A three-state model of the dipole moment μ_z of cyanogen iodide, bounded by hand

Cyanogen iodide, ICN, is linear, in the order I–C–N along z. It has I–C = 2.01 Å and C–N = 1.16 Å. Take the Coulomb Hamiltonian Ĥ of 8 electrons (30 more are frozen) in 8 orbitals: 3π⁴ 4π⁴ of Hartree–Fock (RHF) in def2-TZVP (whose core potential replaces a further 28 electrons, not counted in the labels), and the span of their 4 most occupied MP2 natural virtuals. A is the dipole moment μ_z, Σqz over all charges q, about the centre of nuclear charge (in D).

Keep only the RHF determinant Φ and the normalized parts 3π² → 5π² of ĤΦ and 4π → 5π of AΦ. In that order, rounding defines a finite model. With rows separated by semicolons, the energy above Φ's, in 0.01 Eh, is
H = [0, 25, 0; 25, 136, 6; 0, 6, 58],
and A = −3.938 + 0.1B, with
B = [0, 0, 59; 0, −33, 0; 59, 0, −89].
Enclose ⟨B⟩ in the lowest eigenvector ψ of H, whose eigenvalue is E₀. Bounds are rounded outwards.

The bounds on s² and 2sΔ, and the second proof's energy U, are rounded up before they are used. Widths and the percentage come from the printed numbers.

Without its first row and column, H has Gershgorin discs that start at 136 − 6 = 130 and 58 − 6 = 52. By interlacing, its second eigenvalue is at least β = 52. The discs of B give −148 ≤ B ≤ 59. A trial vector with mean energy U and variance σ² is within an angle of ψ whose sine s obeys s² ≤ σ²/(σ² + (β − U)²). If B has mean b and variance Δ² in it, splitting ψ along and across it gives b − 2sΔ − s²(b + 148) ≤ ⟨B⟩ ≤ b + 2sΔ + s²(59 − b).

Φ itself has U = b = 0, σ² = 25² = 625 and Δ² = 59² = 3481. So s² ≤ 625/(625 + 52²) ≈ 0.188, 2sΔ ≤ 51.2, and ⟨B⟩ lies in [−80, 63].

First-order perturbation theory gives (1, −25/136, 0/58), and 20 times that rounds to v = (20, −4, 0). Then v·v = 416, Hv = (−100, −44, −24) and Bv = (0, 132, 1180), so U = −1824/416 ≈ −4.3846, σ² = 12512/416 − U² ≈ 10.852, b = −528/416 ≈ −1.269 and Δ² = 1409824/416 − b² ≈ 3387. So s² ≤ 10.852/(10.852 + 56.385²) ≈ 0.00341, 2sΔ ≤ 6.80, and ⟨B⟩ lies in [−9, 6].

Correcting each entry but the first by its residual over H_ii − U gives (20, −4 + 61.5/140.4, 24/62.4), and 5 times that rounds to v = (100, −18, 2). Then v·v = 10328, Hv = (−450, 64, 8) and Bv = (118, 594, 5722), so U = −46136/10328 ≈ −4.4670798, σ² = 206660/10328 − U² ≈ 0.054881, b = 12552/10328 ≈ 1.215 and Δ² = 33108044/10328 − b² ≈ 3204. So s² ≤ 0.054881/(0.054881 + 56.467²) ≈ 1.73×10⁻⁵, 2sΔ ≤ 0.471, and ⟨B⟩ lies in [0.74, 1.69].

Correcting each entry but the first by its residual over H_ii − U gives (100, −18 + 16.4/140.5, 2 − 16.9/62.5), and 5 times that rounds to v = (500, −89, 9). Then v·v = 258002, Hv = (−2225, 450, −12) and Bv = (531, 2937, 28699), so U = −1152658/258002 ≈ −4.4676320, σ² = 5153269/258002 − U² ≈ 0.014020, b = 262398/258002 ≈ 1.017 and Δ² = 832540531/258002 − b² ≈ 3226. So s² ≤ 0.014020/(0.014020 + 56.468²) ≈ 4.40×10⁻⁶, 2sΔ ≤ 0.239, and ⟨B⟩ lies in [0.77, 1.26].

A second proof needs no gap. If H + λB − L is positive, its mean in ψ gives λ⟨B⟩ ≥ L − E₀ ≥ L − U, with U = −4.46763 from the last v. Each L is just under the lowest eigenvalue of H + λB, found numerically, at the best of 12 round λ of each sign. For λ = 0.002 and L = −4.46613 that matrix is [4.46613, 25, 0.118; 25, 140.40013, 6; 0.118, 6, 62.28813]. Eliminating from the last row up, exactly but shown rounded, leaves [4.465906, 24.988633; 24.988633, 139.822171], and finally 4.465906 − 24.988633²/139.822171 ≈ 7×10⁻⁶. All pivots are positive, so ⟨B⟩ ≥ (−4.46613 + 4.46763)/0.002 = 0.75.

For λ = −0.002 and L = −4.46979 that matrix is [4.46979, 25, −0.118; 25, 140.53579, 6; −0.118, 6, 62.64779]. Eliminating from the last row up, exactly but shown rounded, leaves [4.469568, 25.011301; 25.011301, 139.961149], and finally 4.469568 − 25.011301²/139.961149 ≈ 5×10⁻⁶. All pivots are positive, so ⟨B⟩ ≤ (−4.46979 + 4.46763)/(−0.002) = 1.08.

The second proof's interval is 1.5 times narrower than the first proof's best. Together they put ⟨B⟩ in [0.77, 1.08], and this model's ⟨A⟩ in [−3.861, −3.83] D. Diagonalization (uncertified) gives E₀ = −4.46775, a second eigenvalue of 57.6 against β = 52, and ⟨B⟩ = 0.916, of whose size the width is 34%. With all ¹A₁ states of these orbitals, ⟨A⟩ would be −3.75; the bounds cover neither the truncation nor the rounding.